Weighted cluster bounds for the Kondo lattice model on the diamond lattice at n = 1/3

Spin-½ electrons move on an infinite three-dimensional lattice with sites A and B in each cell. Each site i also has a localized spin ½, labelled i′. Each cell's bonds, with the far end's cell offset in brackets, are A–B, B–A(1,0,0), B–A(0,1,0), B–A(0,0,1). Each site has four bonds.

  H = −Σ_bonds t T_ij + Σ_sites J_K S_i·S_i′,

with T_ij = Σ_σ (c†_iσ c_jσ + h.c.), n_i = n_i↑ + n_i↓ and S_i the spin at i. Here t = 1 and J_K = 2. There are n = 1/3 electrons per site, or 2/3 per cell, and e is the ground-state energy per site. How well do clusters of 2 to 6 sites, and stars, bound e from below?

Bounds are rounded outwards (lower ones down, upper ones up), and levels are rounded down unless marked “about”. Unless stated otherwise, gaps and percentages come from the printed numbers.

Single bonds. Sharing each site's terms equally among its bonds writes H as a sum of two-site operators h.
  4 per cell: h = −T_12 + 0.5(S_1·S_1′ + S_2·S_2′). With N = 0 to 4 electrons the lowest levels are 0, −0.125 − 0.25√21 ≥ −1.2707, −2.0610, −0.125 − 0.25√21 ≥ −1.2707 and 0.
A bond holds N = 2/3 on average, and the cheapest mixture has N = 0 and 1, with weights 1/3 and 2/3, so e ≥ 2 × [1/3 × (0) + 2/3 × (−1.2707)] ≥ −1.6943.

Stars. Give each site its own terms, with μ = −2.2, and half of each of its bonds. Its neighbours then enter through a single orbital 2, with hopping ½√(Σt²).
  Σt² = 4 × 1², so h = −T_12 + 2 S_1·S_1′ + 2.2 n_1, with lowest levels 0, 0.35 − 0.05√449 ≥ −0.7095, −0.8626, 2.55 − 0.05√1769 ≥ 0.4470 and 4.4 for N = 0 to 4.
So e ≥ [2 × (−0.8626) − 2.2 × 2/3]/2 ≥ −1.5960.

Upper bounds come from trial states. Uncorrelated sites, filled at random so as to minimize just the on-site terms, have energy −0.5. A Fermi sea among frozen local spins (a net spin of 0.41 per site) gives e ≤ −0.9758. Separate rods holding 5/8 of the bonds, in matrix-product states of bond dimension 120, give e ≤ −0.9816. A gap is the distance from a lower bound to −0.9816, relative to the energy −0.5 + 0.9816 = 0.4816 gained over the uncorrelated sites.

Anderson's clusters. Averaging a ground state over the lattice's symmetries keeps its energy and gives equivalent terms equal means. All sites are equivalent. So if a cluster operator h has the same total coefficient, for each type of term, as one cell of H − μ Σ n_i, then 2e − (2/3)μ = ⟨h⟩, which is at least the lowest level λ of h over all sectors of particle number and Sᶻ. Each bound has its own best μ, and a cluster's means refer to a mixture of the lowest states of h with the right density. The table gives the lower bound on e when each total is shared equally, and when the shares are optimized. Sites are named by position, so B100 is site B of cell (1,0,0).
row | sites | shape | bonds | largest sector | equal weights | optimized | gap | seconds
(a) | A000 B000 A001 | path | 2 | 56 | −1.7490 | −1.6623 | 141% | <0.1
(b) | A000 B000 A001 A010 | star | 3 | 346 | −1.7259 | −1.5345 | 115% | 0.2
(c) | A000 B000 A001 A010 A100 | star | 4 | 2252 | −1.7634 | −1.4618 | 99.7% | 0.8
(d) | B000 A001 B001 A010 B010 A011 | 6-ring | 6 | 15184 | −1.4807 | −1.4807 | 104% | 25
With equal weights (c) loses to some smaller cluster. Optimized, (c) with 5 sites beats every equal-weight row.

Number the sites as listed, from 1. Row (a) has bonds 12 23. Its optimized weights, at μ = −3.58, round to
  h = −4(T_12 + T_23)/2 + 2.45(S_1·S_1′ + S_3·S_3′)/2 + 1.55 S_2·S_2′ + 3.36(n_1 + n_3)/2 + 3.8 n_2.
With 0, 1, 2, … electrons the lowest levels are about 0.00, −0.938, −0.934, 0.27, 2.68, 7.70, 14.32. The proved minimum gives e ≥ [−0.9380 − 3.58 × 2/3]/2 ≥ −1.6624. Keeping more decimals of the minimum gives −1.6623.

Row (b) has bonds 12 23 24. Its optimized weights, at μ = −3.53, round to
  h = −4(T_12 + T_23 + T_24)/3 + 2.38(S_1·S_1′ + S_3·S_3′ + S_4·S_4′)/3 + 1.62 S_2·S_2′ + 3.19(n_1 + n_3 + n_4)/3 + 3.87 n_2.
The levels are about 0.00, −0.715, −0.716, −0.33, 0.57, 2.06, 3.70, 7.98, 14.12. The proved minimum gives e ≥ [−0.7159 − 3.53 × 2/3]/2 ≥ −1.5347. A separate certificate, not shown, has less rounded coefficients, and its own minimum over all particle numbers gives −1.5345.

Row (c) has bonds 12 23 24 25. In its certificate, at μ = −3.41, h is the sum over rows of the coefficient times the average of the operators.
operators | equal share | mean at equal shares (uncertified) | optimized coefficient, rounded
S_i·S_i′, total 4:
  S_1·S_1′, S_3·S_3′, S_4·S_4′, S_5·S_5′ | 4/5 | −0.05 | 2.03
  S_2·S_2′ | 1/5 | −0.17 | 1.97
n_i, total 6.82:
  n_1, n_3, n_4, n_5 | 4/5 | 0.21 | 2.91
  n_2 | 1/5 | 0.82 | 3.91
The terms that leave no choice add −4(T_12 + T_23 + T_24 + T_25)/4.
The levels are about 0.00, −0.652, −0.649, −0.33, −0.02, 0.63, 1.61, 2.71, 3.81, 7.51, 13.64. The proved minimum gives e ≥ [−0.6516 − 3.41 × 2/3]/2 ≥ −1.4625. A separate certificate with less rounded coefficients gives −1.4618. Equal weights let ⟨n_2⟩ exceed ⟨n_1⟩ by 0.61, and the optimum brings both to about 0.33.

Reweighting (c) gains 0.3016, or 39% of its gap at equal weights. By the unrounded bounds of separate runs, reweighting only n_i gives 90% of that gain and only S_i·S_i′ gives 5%.

The gap 0.4802 of (c) splits among the terms of H by the difference of their uncertified means:
term | coefficient per site | mean in the bound | in the best trial state | part of the gap
T_ij | −2 | 0.620 | 0.289 | 0.662
S_i·S_i′ | 2 | −0.111 | −0.202 | −0.182

Result: −1.4618 ≤ e ≤ −0.9816, a gap of 99.7%. The lower bound comes from the separate certificate for row (c). The best mean-field energy found, −0.9758, is too high by 0.0058 to 0.4860.